Three Coulomb attractions of strengths 3, 2 and 4 between masses 3, 4 and 6

In the 3D continuum (ħ = 1), three particles with masses 3, 4 and 6 have
H = p₁²/6 + p₂²/8 + p₃²/12 − 3/r₁₂ − 2/r₁₃ − 4/r₂₃.
E is the bottom of the spectrum at zero total momentum.

Final and intermediate bounds are rounded outwards (lower ones down, upper ones up), with their coefficients rounded in the safe direction and the minima after the result to the nearest. Gaps come from the printed bounds.

1. Pairs. If the momentum k is conjugate to a separation r, then ak² − g/r is a hydrogen atom, so at least −g²/(4a). A sum of such terms is at least the sum of their minima. If each particle splits its kinetic energy equally among its pairs, they get a = 7/48, 1/8, 5/48, and E ≥ −(9/(7/48) + 4/(1/8) + 16/(5/48))/4 = −2164/35 ≥ −61.83.

2. Pairs at zero total momentum. Each of these momenta is conjugate to its pair's separation, and is squared using p₁ + p₂ + p₃ = 0:
k₁₂ = 0.7p₁ − 0.3p₂, k₁₂² = 0.7p₁² + 0.3p₂² − 0.21p₃²
k₁₃ = 3p₁/4 − p₃/4, k₁₃² = 3p₁²/4 − 3p₂²/16 + p₃²/4
k₂₃ = p₂/2 − p₃/2, k₂₃² = −p₁²/4 + p₂²/2 + p₃²/2
The kinetic energy is at least 0.18k₁₂² + 0.115k₁₃² + 0.184k₂₃², term by term:
p₁²: 0.7·0.18 + (3/4)·0.115 − (1/4)·0.184 ≤ 1/6
p₂²: 0.3·0.18 − (3/16)·0.115 + (1/2)·0.184 ≤ 1/8
p₃²: −0.21·0.18 + (1/4)·0.115 + (1/2)·0.184 ≤ 1/12
So E ≥ −(9/0.18 + 4/0.115 + 16/0.184)/4 = −1975/46 ≥ −42.94.

3. Local energy. The positive ψ = exp(−36r₁₂/7 − 4r₁₃ − 9.6r₂₃) cancels every 1/r, and by Barta's inequality E is at least the least value of
Hψ/ψ = −54/7 − 4 − 19.2 − (48/7)·cos θ₁ − (432/35)·cos θ₂ − 6.4·cos θ₃,
where θᵢ is the triangle's angle at i. With unit vectors eᵢ along the opposite sides, taken round the triangle, Σ wᵢ cos θᵢ = w₁w₂w₃(Σ 1/wᵢ² − |Σ eᵢ/wᵢ|²)/2. Dropping the square leaves ((432/35)·(48/7)/6.4 + (432/35)·6.4/(48/7) + (48/7)·6.4/(432/35))/2 ≈ 14.150. So E ≥ −45.07.

4. A trial state. Any state's mean energy bounds E from above. Put r₁₂ = x + y, r₁₃ = x + z, r₂₃ = y + z, with volume r₁₂r₁₃r₂₃ dx dy dz. For the weight exp(−αx − βy − γz), let Π = αβγ. In units of 1/Π³, the overlap (the integral of 1) is 2(α + β + γ)(αβ + αγ + βγ) − 4Π, and the integral of 1/r₁₂ is 2α²β² + (α + β + γ)Π. By parts, ψ = e^(−F) has ⟨p²⟩ = ⟨∇²F⟩/2. Take ψ = exp(−r₁₂/2 − r₁₃/2 − r₂₃).
ψ² has (α, β, γ) = (2, 3, 3), Π = 18 and overlap 2·8·21 − 4·18 = 264. 1/r₁₂ gives 2·6² + 144 = 216, 1/r₁₃ gives 2·6² + 144 = 216 and 1/r₂₃ gives 2·9² + 144 = 306.
Then p₁² gives (1/2)·216 + (1/2)·216 = 216, p₂² gives (1/2)·216 + 306 = 414 and p₃² gives (1/2)·216 + 306 = 414. The kinetic energy is (1/6)·216 + (1/8)·414 + (1/12)·414 = 489/4 and the net attraction is 3·216 + 2·216 + 4·306 = 2304.
Multiplying the exponents by λ gives ⟨H⟩ ≤ 0.46307λ² − 8.7272λ. At λ ≈ 9.423, E ≤ −8.7272²/(4·0.46307) ≤ −41.11.

Result: −42.94 ≤ E ≤ −41.11. Relative to the trial state's total binding, 41.11, the gaps are 50.4% (equal shares), 4.5% (tuned shares) and 9.6% (local energy). A large basis gives −41.17 (uncertified), 1.77 above the lower bound and 0.06 below the upper.

Since ⟨k²⟩ ≥ ⟨1/r⟩², step 2 also shows that the true ground state has Σ a(⟨1/r⟩ − g/(2a))² ≤ 42.94 − 41.11 = 1.83. Hence
⟨1/r₁₂⟩ lies within √(1.83/0.18) of 3/(2·0.18), so between 5.14 and 11.53; the trial state has 7.71.
⟨1/r₁₃⟩ lies within √(1.83/0.115) of 2/(2·0.115), so between 4.70 and 12.69; the trial state has 7.71.
⟨1/r₂₃⟩ lies within √(1.83/0.184) of 4/(2·0.184), so between 7.7 and 14.1; the trial state has 10.9.

Second case. Three particles with masses 3, 4 and 6 have
H = p₁²/6 + p₂²/8 + p₃²/12 − 3/r₁₂ − 4/r₁₃ − 1/r₂₃.

1. Pairs. If each particle splits its kinetic energy equally among its pairs, they get a = 7/48, 1/8, 5/48, and E ≥ −(9/(7/48) + 16/(1/8) + 1/(5/48))/4 = −1744/35 ≥ −49.83.

2. Pairs at zero total momentum.
k₁₂ = p₁/3 − 2p₂/3, k₁₂² = p₁²/3 + 2p₂²/3 − 2p₃²/9
k₁₃ = p₁/2 − p₃/2, k₁₃² = p₁²/2 − p₂²/4 + p₃²/2
k₂₃ = 3p₂/4 − p₃/4, k₂₃² = −3p₁²/16 + 3p₂²/4 + p₃²/4
The kinetic energy is at least k₁₂²/5 + 47k₁₃²/210 + 4k₂₃²/63, term by term:
p₁²: (1/3)·0.2 + (1/2)(47/210) − (3/16)(4/63) = 1/6
p₂²: (2/3)·0.2 − (1/4)(47/210) + (3/4)(4/63) = 1/8
p₃²: −(2/9)·0.2 + (1/2)(47/210) + (1/4)(4/63) = 1/12
So E ≥ −(9/0.2 + 16/(47/210) + 1/(4/63))/4 = −24861/752 ≥ −33.06.

3. Local energy. The positive ψ = exp(−36r₁₂/7 − 8r₁₃ − 2.4r₂₃) cancels every 1/r, and by Barta's inequality E is at least the least value of
Hψ/ψ = −54/7 − 16 − 1.2 − (96/7)·cos θ₁ − (108/35)·cos θ₂ − 3.2·cos θ₃,
where θᵢ is the triangle's angle at i. Dropping the square leaves ((96/7)·3.2/(108/35) + (96/7)·(108/35)/3.2 + 3.2·(108/35)/(96/7))/2 ≈ 14.083. So E ≥ −39.00.

4. A trial state. Take ψ = exp(−3r₁₂/2 − 5r₁₃/2 − 3r₂₃/2).
ψ² has (α, β, γ) = (8, 6, 8), Π = 384 and overlap 2·22·160 − 4·384 = 5504. 1/r₁₂ gives 2·48² + 8448 = 13056, 1/r₁₃ gives 2·64² + 8448 = 16640 and 1/r₂₃ gives 2·48² + 8448 = 13056.
Then p₁² gives (3/2)·13056 + (5/2)·16640 = 61184, p₂² gives (3/2)·13056 + (3/2)·13056 = 39168 and p₃² gives (5/2)·16640 + (3/2)·13056 = 61184. The kinetic energy is (1/6)·61184 + (1/8)·39168 + (1/12)·61184 = 20192 and the net attraction is 3·13056 + 4·16640 + 13056 = 118784.
Multiplying the exponents by λ gives ⟨H⟩ ≤ 3.6687λ² − 21.581λ. At λ ≈ 2.941, E ≤ −21.581²/(4·3.6687) ≤ −31.73.

Result: −33.06 ≤ E ≤ −31.73. Relative to the trial state's total binding, 31.73, the gaps are 57.0% (equal shares), 4.2% (tuned shares) and 22.9% (local energy). A large basis gives −31.88 (uncertified).

In the trial state at λ = 2.941, ⟨p₁²⟩ ≈ 96.150, ⟨p₂²⟩ ≈ 61.552 and ⟨p₃²⟩ ≈ 96.150. The pair terms of step 2 then average:
12: 0.2·51.718 − 3·6.9763 ≈ −10.59, against the minimum −11.25
13: (47/210)·80.762 − 4·8.8914 ≈ −17.49, against the minimum −17.87
23: (4/63)·52.173 − 6.9763 ≈ −3.66, against the minimum −3.94

Third case. Three particles with masses 3, 4 and 6 have
H = p₁²/6 + p₂²/8 + p₃²/12 − 3/r₁₂ − 4/r₁₃ − 6/r₂₃.

1. Pairs. If each particle splits its kinetic energy equally among its pairs, they get a = 7/48, 1/8, 5/48, and E ≥ −(9/(7/48) + 16/(1/8) + 36/(5/48))/4 = −4684/35 ≥ −133.83.

2. Pairs at zero total momentum.
k₁₂ = 2p₁/3 − p₂/3, k₁₂² = 2p₁²/3 + p₂²/3 − 2p₃²/9
k₁₃ = 0.8p₁ − p₃/5, k₁₃² = 0.8p₁² − 0.16p₂² + p₃²/5
k₂₃ = 0.58p₂ − 0.42p₃, k₂₃² = −0.2436p₁² + 0.58p₂² + 0.42p₃²
The kinetic energy is at least 0.125k₁₂² + 0.161k₁₃² + 0.187k₂₃², term by term:
p₁²: (2/3)·0.125 + 0.8·0.161 − 0.2436·0.187 ≤ 1/6
p₂²: (1/3)·0.125 − 0.16·0.161 + 0.58·0.187 ≤ 1/8
p₃²: −(2/9)·0.125 + 0.2·0.161 + 0.42·0.187 ≤ 1/12
So E ≥ −(9/0.125 + 16/0.161 + 36/0.187)/4 ≥ −90.98.

3. Local energy. The positive ψ = exp(−36r₁₂/7 − 8r₁₃ − 14.4r₂₃) cancels every 1/r, and by Barta's inequality E is at least the least value of
Hψ/ψ = −54/7 − 16 − 43.2 − (96/7)·cos θ₁ − (648/35)·cos θ₂ − 19.2·cos θ₃,
where θᵢ is the triangle's angle at i. Dropping the square leaves (19.2·(648/35)/(96/7) + 19.2·(96/7)/(648/35) + (648/35)·(96/7)/19.2)/2 ≈ 26.683. So E ≥ −93.60.

4. A trial state. Take ψ = exp(−r₁₂ − 3r₁₃/2 − 5r₂₃/2).
ψ² has (α, β, γ) = (5, 7, 8), Π = 280 and overlap 2·20·131 − 4·280 = 4120. 1/r₁₂ gives 2·35² + 5600 = 8050, 1/r₁₃ gives 2·40² + 5600 = 8800 and 1/r₂₃ gives 2·56² + 5600 = 11872.
Then p₁² gives 8050 + (3/2)·8800 = 21250, p₂² gives 8050 + (5/2)·11872 = 37730 and p₃² gives (3/2)·8800 + (5/2)·11872 = 42880. The kinetic energy is (1/6)·21250 + (1/8)·37730 + (1/12)·42880 = 47325/4 and the net attraction is 3·8050 + 4·8800 + 6·11872 = 130582.
Multiplying the exponents by λ gives ⟨H⟩ ≤ 2.8717λ² − 31.694λ. At λ ≈ 5.518, E ≤ −31.694²/(4·2.8717) ≤ −87.44.

Result: −90.98 ≤ E ≤ −87.44. Relative to the trial state's total binding, 87.44, the gaps are 53.1% (equal shares), 4.0% (tuned shares) and 7.0% (local energy). A large basis gives −87.49 (uncertified).

Since ⟨k²⟩ ≥ ⟨1/r⟩², step 2 also shows that the true ground state has Σ a(⟨1/r⟩ − g/(2a))² ≤ 90.98 − 87.44 = 3.54. Hence
⟨1/r₁₂⟩ lies within √(3.54/0.125) of 3/(2·0.125), so between 6.6 and 17.4; the trial state has 10.8.
⟨1/r₁₃⟩ lies within √(3.54/0.161) of 4/(2·0.161), so between 7.7 and 17.2; the trial state has 11.8.
⟨1/r₂₃⟩ lies within √(3.54/0.187) of 6/(2·0.187), so between 11.6 and 20.4; the trial state has 15.9.